Quantum Max Cut on a graph with 6 vertices and 7 edges, with weights

On 6 qubits, hᵢⱼ = (1 − SWAPᵢⱼ)/2 projects on a singlet. Bound the top eigenvalue λ of Σ w hᵢⱼ over the 7 edges:
w = 3 on 4–5, 4–6
w = 2 on 2–5, 2–6
w = 1 on 1–2, 2–3, 5–6

Bounds are rounded outwards (lower ones down, upper ones up). Percentages come from the printed bounds, and the share of λ that the matching achieves is rounded down.

Any state's score bounds λ from below. A maximum cut, {1,3,5,6} | {2,4}, misses 5–6, and scores 12/2 as a product state. Singlets on the matching 2–5, 4–6 leave 1/4 on the other edges, and score 5 + 8/4 = 7.

From above, a star of d edges has Σh ≤ (d+1)/2, so the positive parts of 2⟨h⟩ − 1 form a fractional matching. Its dual, yᵢ + yⱼ ≥ w with y = 5/2 on {4}, 3/2 on {2} and 1/2 on {5,6} (0 elsewhere), gives λ ≤ (13 + 5)/2 = 9.

Squares of Hermitian operators are nonnegative, and expand by h² = h and {hᵢⱼ, hᵢₖ} = (hᵢⱼ + hᵢₖ − hⱼₖ)/2.
  (4 − (h₁₂ + h₂₃) − 2(h₂₅ + h₂₆))² = 16 − 4.5(h₁₂ + h₂₃) − 8(h₂₅ + h₂₆) − 0.5h₁₃ − (h₁₅ + h₁₆ + h₃₅ + h₃₆) − 2h₅₆, weight 20
  (9 − 2(h₁₂ + h₂₃) − 5(h₂₅ + h₂₆))² = 81 − 20(h₁₂ + h₂₃) − 42.5(h₂₅ + h₂₆) − 2h₁₃ − 5(h₁₅ + h₁₆ + h₃₅ + h₃₆) − 12.5h₅₆, weight 8
  (3 − 2(h₄₅ + h₄₆ + h₅₆))² = 9 − 6(h₄₅ + h₄₆ + h₅₆), weight 125
The weighted sum is ≥ 0, with constant 20×16 + 8×81 + 125×9 = 2093. Dropping non-edges, each coefficient of −h should reach 250w:
  1–2, 2–3: 20×4.5 + 8×20 = 250
  2–5, 2–6: 20×8 + 8×42.5 = 500
  4–5, 4–6: 125×6 = 750
  5–6: 20×2 + 8×12.5 + 125×6 = 890
So λ ≤ 2093/250 = 8.372.

Diagonalization certifies 8.22494 ≤ λ ≤ 8.22495. Measured from the lower end, the stars are 9.4% off and these squares 1.8%. At level k of a hierarchy, a semidefinite program finds the best sum of squares of degree-k polynomials in Paulis or swaps:
  Pauli level 1 (8 moments): λ ≤ 11.5001, 40% off
  swap level 1 (25 moments): λ ≤ 8.2299, 0.060% off
  Pauli level 2 (25 moments): λ ≤ 8.22540, 0.0056% off
  swap level 2 (31 moments): λ ≤ 8.22495, <0.001% off

Uncertified ⟨h⟩ at swap level 1 (in brackets, the top eigenstate), for one edge of each symmetry class: 0.48 (0.48) on 1–2, 0.70 (0.70) on 2–5, 0.75 (0.75) on 4–5, 0.00 (0.00) on 5–6.

Total spin 3 scores 0. For each lower total spin S, the top eigenvalue, and its bound from swap level 1 with ⟨hS²⟩ = S(S+1)⟨h⟩ imposed:
  S = 2, irrep [5,1], dimension 6 − 1 = 5: x/2 ≈ 5.330, where x³ − 18x² + 85x − 72 = 0; bound 5.330
  S = 1, irrep [4,2], dimension 15 − 6 = 9: x/2 ≈ 8.225, where x⁴ − 36x³ + 425x² − 1842x + 2320 = 0; bound 8.227
  S = 0, irrep [3,3], dimension 20 − 15 = 5: 8; bound 8.001
Only S = 1 has a bound reaching λ.

By the printed squares alone, the matching achieves 7/8.372 ≥ 83.6% of λ.